Can the atom μ⁺μ⁻ bind an electron?

With rounded mass ratios and Coulomb forces alone, (μ⁺, μ⁻, e⁻) has masses 207, 207 and 1 and charges 1, −1 and −1. In the 3D continuum (ħ = 1),
H = p₁²/414 + p₂²/414 + p₃²/2 − 1/r₁₂ − 1/r₁₃ + 1/r₂₃.
E is the bottom of the spectrum at zero total momentum, with no exchange symmetry imposed.

Bounds within the proof are rounded outwards (lower ones down, upper ones up), with their coefficients rounded in the safe direction. The percentage comes from the printed numbers.

1. Splitting off the atom. The atom's reduced mass is at least 103, so its ground state φ lies at least 38.625 below its other states. Particle 3, at R from the atom's centre of mass, has a reduced mass M < 1 and feels W = 1/r₂₃ − 1/r₁₃. Write ψ = φ·f(R) + χ, with χ orthogonal to φ at each R. The energy above the atom is then χ's part, f's part and their cross term. Without the repulsion, particle 3's kinetic energy and attraction are at least the hydrogenic −M/2. So χ's part is at least 38.125‖χ‖².

2. The static potential. In φ, particles 1 and 2 form clouds e^(−414r) and e^(−414r) about the centre of mass, so W averages to zero.

3. The coupling. With t = r/R, R²/|R − r|² averages over directions to Σ t^(2ℓ)/(2ℓ + 1) for t < 1, and to Σ t^(−2ℓ−2)/(2ℓ + 1) for t > 1. The ℓ = 0 term is at most 1, and the rest integrate over ln r to Σ 1/(2ℓ(ℓ + 1)) = 1/2. A cloud e^(−2x) has the weight 4x³e^(−2x) ≤ 13.5e^(−3) < 0.68 per unit of ln r. So each term of W has a mean square below (1 + 0.68/2)/R², and, as their signs differ, ⟨W²⟩ < 2.68/R². Using up χ's margin, 2|⟨χ|W|φf⟩| ≤ 38.125‖χ‖² + 0.0703∫f²/R², since 2.68/38.125 ≤ 0.0703.

4. Hardy's inequality. The kinetic energy of f is at least ∫f²/(8R²), and 0.0703 < 1/8. So no state lies below the atom, while spreading f out approaches it.

Result: E is exactly the atom's energy, −207·207/(2·414) = −51.75, so nothing binds. The proof uses 56.2% of Hardy's term. It would still work for a third particle of mass 1.7, as 2.68/(38.625 − 1.7/2) ≤ 1/(8·1.7).